Bounds on BLiH⁷⁺ (line, R = 1.5 bohr) carried over from other molecules

Two electrons move in the continuum around fixed nuclei: B, Li and H lie on a line in that order, with spacing R, where R = 1.5. In atomic units Ĥ = h₁ + h₂ + 1/r₁₂, with h = −∇²/2 − 5/r_B − 3/r_Li − 1/r_H. Energies omit the nuclear repulsion, 3/1.5 + 15/1.5 + 5/3 ≈ 13.667. The point group is C∞v, of whose rotations about the z axis only multiples of 45° are used to sort the states. How well do certified results for other charges and sizes bound the energy E of its lowest singlet and triplet, with no new integral?

Bounds are rounded outwards (lower ones down, upper ones up), with L/κ and its weighted sum rounded down. Percentages come from the printed numbers.

Let another molecule have the certified lower bound L, and fit on some of these centres when enlarged κ times. Scaling gives κT − ΣZ/r + 1/r₁₂ ≥ L/κ with its charges Z, where T is the kinetic energy. From a library of solved molecules of comparable charge and size, a linear program picks some, with weights w that use no more repulsion than Ĥ has (Σw ≤ 1), and leave a share t = 1 − Σwκ ≥ 0 of T. If charges totalling z are still missing, they and tT are bounded like a hydrogenic atom, which costs z²/t for singlets and 5z²/(8t) for triplets. Then E is at least Σ wL/κ less that cost. Each row names a molecule, its charges and the centres that it is put on, and κ is the first two centres' distance here over that in the molecule (rounded up if irrational).

singlets of diatomics | L | κ | Z at B | Z at Li | Z at H | L/κ | w
LiHe³⁺ (3, 2) on B, Li | −8.620 | 1.5/3 = 0.5 | 3 | 2 | 0 | −17.240 | 0.52
BLi⁶⁺ (5, 3) on B, H | −24.434 | 3/2.5 = 1.2 | 5 | 0 | 3 | −20.362 | 0.1
N₂¹²⁺ (7, 7) on B, H | −57.682 | 3/1.5 = 2 | 7 | 0 | 7 | −28.841 | 0.1
ON¹³⁺ (8, 7) on B, Li | −73.250 | 1.5/1 = 1.5 | 8 | 7 | 0 | −48.834 | 0.28
weighted sum |  | 1 | 5 | 3 | 1 | −27.5587 | 1

No charge is missing, so E ≥ −27.5587.

singlets of up to three centres | L | κ | Z at B | Z at Li | Z at H | L/κ | w
BHe₂⁷⁺ (5, 2, 2) on B, Li, H | −26.045 | 1.5/1.5 = 1 | 5 | 2 | 2 | −26.045 | 0.5
BBe⁷⁺ (5, 4) on B, Li | −27.413 | 1.5/1.5 = 1 | 5 | 4 | 0 | −27.413 | 0.5
weighted sum |  | 1 | 5 | 3 | 1 | −26.7290 | 1

No charge is missing, so E ≥ −26.7290. From above, the library's best singlet trial function for this shape, that of BHeH⁶⁺ (5, 2, 1) on B, Li, H, with κ = 1, has T ≤ 21.993, 1/r₁₂ ≤ 2.811 and Σ1/r ≥ 9.364 at B, 1.344 at Li and 0.669 at H, so E ≤ 21.993 + (2.811 − 5·9.364 − 3·1.344 − 0.669) ≤ −26.717.

triplets of diatomics | L | κ | Z at B | Z at Li | Z at H | L/κ | w
LiHe³⁺ (3, 2) on B, Li | −7.841 | 1.5/3 = 0.5 | 3 | 2 | 0 | −15.682 | 11/35
BeLi⁵⁺ (4, 3) on B, Li | −15.518 | 1.5/2 = 0.75 | 4 | 3 | 0 | −20.691 | 2/7
NB¹⁰⁺ (7, 5) on B, Li | −45.865 | 1.5/1.25 = 1.2 | 7 | 5 | 0 | −38.221 | 1/7
N₂¹²⁺ (7, 7) on B, H | −57.681 | 3/1.5 = 2 | 7 | 0 | 7 | −28.841 | 1/7
ON¹³⁺ (8, 7) on B, Li | −70.569 | 1.5/1 = 1.5 | 8 | 7 | 0 | −47.046 | 4/35
weighted sum |  | 1 | 5 | 3 | 1 | −25.7974 | 1

No charge is missing, so E ≥ −25.7974.

triplets of up to three centres | L | κ | Z at B | Z at Li | Z at H | L/κ | w
BeHeH⁵⁺ (4, 2, 1) on B, Li, H | −13.271 | 1.5/2 = 0.75 | 4 | 2 | 1 | −17.695 | 0.5
BeLiHe⁷⁺ (4, 3, 2) on B, Li, H | −18.494 | 1.5/1.5 = 1 | 4 | 3 | 2 | −18.494 | 0.25
OB¹¹⁺ (8, 5) on B, Li | −56.676 | 1.5/1 = 1.5 | 8 | 5 | 0 | −37.784 | 0.25
weighted sum |  | 1 | 5 | 3 | 1 | −22.9170 | 1

No charge is missing, so E ≥ −22.9170. From above, the library's best triplet trial function for this shape, that of BeHeH⁵⁺ (4, 2, 1) on B, Li, H, with κ = 0.75, has T ≤ 10.094, 1/r₁₂ ≤ 0.536 and Σ1/r ≥ 4.549 at B, 2.487 at Li and 0.728 at H, so E ≤ 10.094/0.75² + (0.536 − 5·4.549 − 3·2.487 − 0.728)/0.75 ≤ −22.585.

Solving this system directly shows the losses. In brackets is each bound's distance from the direct upper bound, relative to the ionization energy (the ion's ground energy, from a separate trial function, less this level's upper bound: −14.842 + 26.723 = 11.881 for ¹Σ⁺, −14.842 + 22.700 = 7.858 for ³Σ⁺):

spin | direct enclosure | direct, without electron repulsion | carried lower bounds | carried upper bound
singlet | [−26.7232215, −26.7231867] | −29.692 (25%) | −27.5587 (7.0%), −26.7290 (0.049%) | −26.717 (0.052%)
triplet | [−22.7007078, −22.7006507] | −23.424 (9.2%) | −25.7974 (39%), −22.9170 (2.8%) | −22.585 (1.5%)

The carried bounds alone put the triplet at least 3.8000 above the singlet.